Ising triangular-lattice fragment of six spins with a mode that stretches one bond and shortens another

With Pauli matrices X, Y, Z, and no cut-off on the quanta, whose energy is the unit,
H = h + a†a + gV(a + a†), g = 1,
h = X₁ + X₂ + X₃ + X₄ + X₅ + X₆ − 0.25(Z₁Z₂ + Z₂Z₃ + Z₃Z₄ + Z₃Z₅ + Z₄Z₅ + Z₄Z₆),
V = −Z₁Z₂ + Z₂Z₃.
Enclose the lowest energy E.

Bounds are rounded outwards (lower ones down, upper ones up). Gaps come from the printed numbers.

h has the lowest level −6.100. With |A|² = A†A, dropping |a + gV|² leaves h − V² ≥ −8.915, where
V² = 2 − 2Z₁Z₃.
The bound ignores the commutators
C = [h, V] = 2i(Y₁Z₂ + Z₁Y₂ − Y₂Z₃ − Z₂Y₃),
D = [V, C] = −4(X₁ + X₃) − 8X₂ + 8Z₁X₂Z₃,
C†C = 16 + 8(X₁X₂ − Y₁Y₃ − Z₁Z₃ + X₂X₃).

Eigenstates have ⟨[H, Va]⟩ = ⟨(C − V)a − gV²⟩ = 0. Adding cg times this and its adjoint turns the square into |a + g(1 − c)V − gcC|², and leaves h − g²[(1 + c²)V² − c(1 − c)D + c²C†C]. Its lowest level, a lower bound on E for any c, is at least −8.383 at c = 0.03, −8.079 at 0.05, −7.968 at 0.1, −8.949 at 0.15 and −10.090 at 0.2 (near the best of eleven values tried, 20 ms in all). For c = 0.1 the operator is
h − 1.01V² + 0.09D − 0.01C†C = −2.18 + 0.64(X₁ + X₃) + 0.28X₂ + X₄ + X₅ + X₆ − 0.08(X₁X₂ − Y₁Y₃ + X₂X₃) − 0.25(Z₁Z₂ + Z₂Z₃ + Z₃Z₄ + Z₃Z₅ + Z₄Z₅ + Z₄Z₆) + 2.1Z₁Z₃ + 0.72Z₁X₂Z₃.

The adiabatic bound works with the coordinate q = (a + a†)/2 instead. The zero-point energy of an oscillator of frequency κ gives a†a ≥ (1 − κ²)q² − (1 − κ)/2, and what is left can be minimized at each q. The lowest level of h + 2qV is concave in q, so it lies above its chords, and its slope is at most 4 in size. At q = −2.4, −2, …, 2.4 it is at least −13.007, −11.475, −9.98, −8.56, −7.306, −6.416, −6.101, −6.412, −7.303, −8.558, −9.979, −11.474, −13.007. With κ = 0.05 the worst piece is −4 + 3.7375q + 0.9975q² − 0.475, at q ≈ −1.873, so E ≥ −7.976. A finer and wider grid gives −7.971 at κ = 0.05, and a coherent state at q = −1.9 gives E ≤ −7.486.

Ritz gives −6.497 with 1 quantum, −6.738 with 2, −7.153 with 4, −7.497 with 8 and −7.5312229 with 16. From below, E ≥ x if every 64×64 pivot Fₙ = h + n − x − (n + 1)g²VFₙ₊₁⁻¹V is positive, where a completed square shows Fₙ ≥ n/2 for large n. With that and Ritz at 33 quanta, E is in [−7.5312269, −7.5312268] (0.2 s). Relative to the shift from h's level (≈ 1.43) the gaps are 97% (square), 31% (commutator) and 31% (adiabatic).

uncertified means | h | V² | D | C†C
lowest level at c = 0 | −5.49 | 3.42 | 19.23 | 27.37
at c = 0.1 | −2.84 | 3.85 | −12.50 | 10.78
Ritz state, with ⟨a†a⟩ ≈ 3.3 | −4.08 | 3.74 | 5.80 | 27.65

As g varies, with the lower bounds on the left:
g | square | commutator (c) | adiabatic (κ) | E | coherent state
0.25 | −6.227 | −6.146 (0.15) | −6.136 (0.93) | [−6.126, −6.125] | −6.100
0.5 | −6.653 | −6.296 (0.15) | −6.251 (0.7) | [−6.216, −6.215] | −6.100
0.75 | −7.506 | −6.603 (0.15) | −6.615 (0.2) | [−6.466, −6.465] | −6.168
1 | −8.915 | −7.968 (0.1) | −7.971 (0.05) | [−7.532, −7.531] | −7.486
1.5 | −13.519 | −12.394 (0.03) | −12.758 (0.05) | [−12.265, −12.264] | −12.259
2 | −20.346 | −19.498 (0.02) | −19.692 (0) | [−19.193, −19.192] | −19.191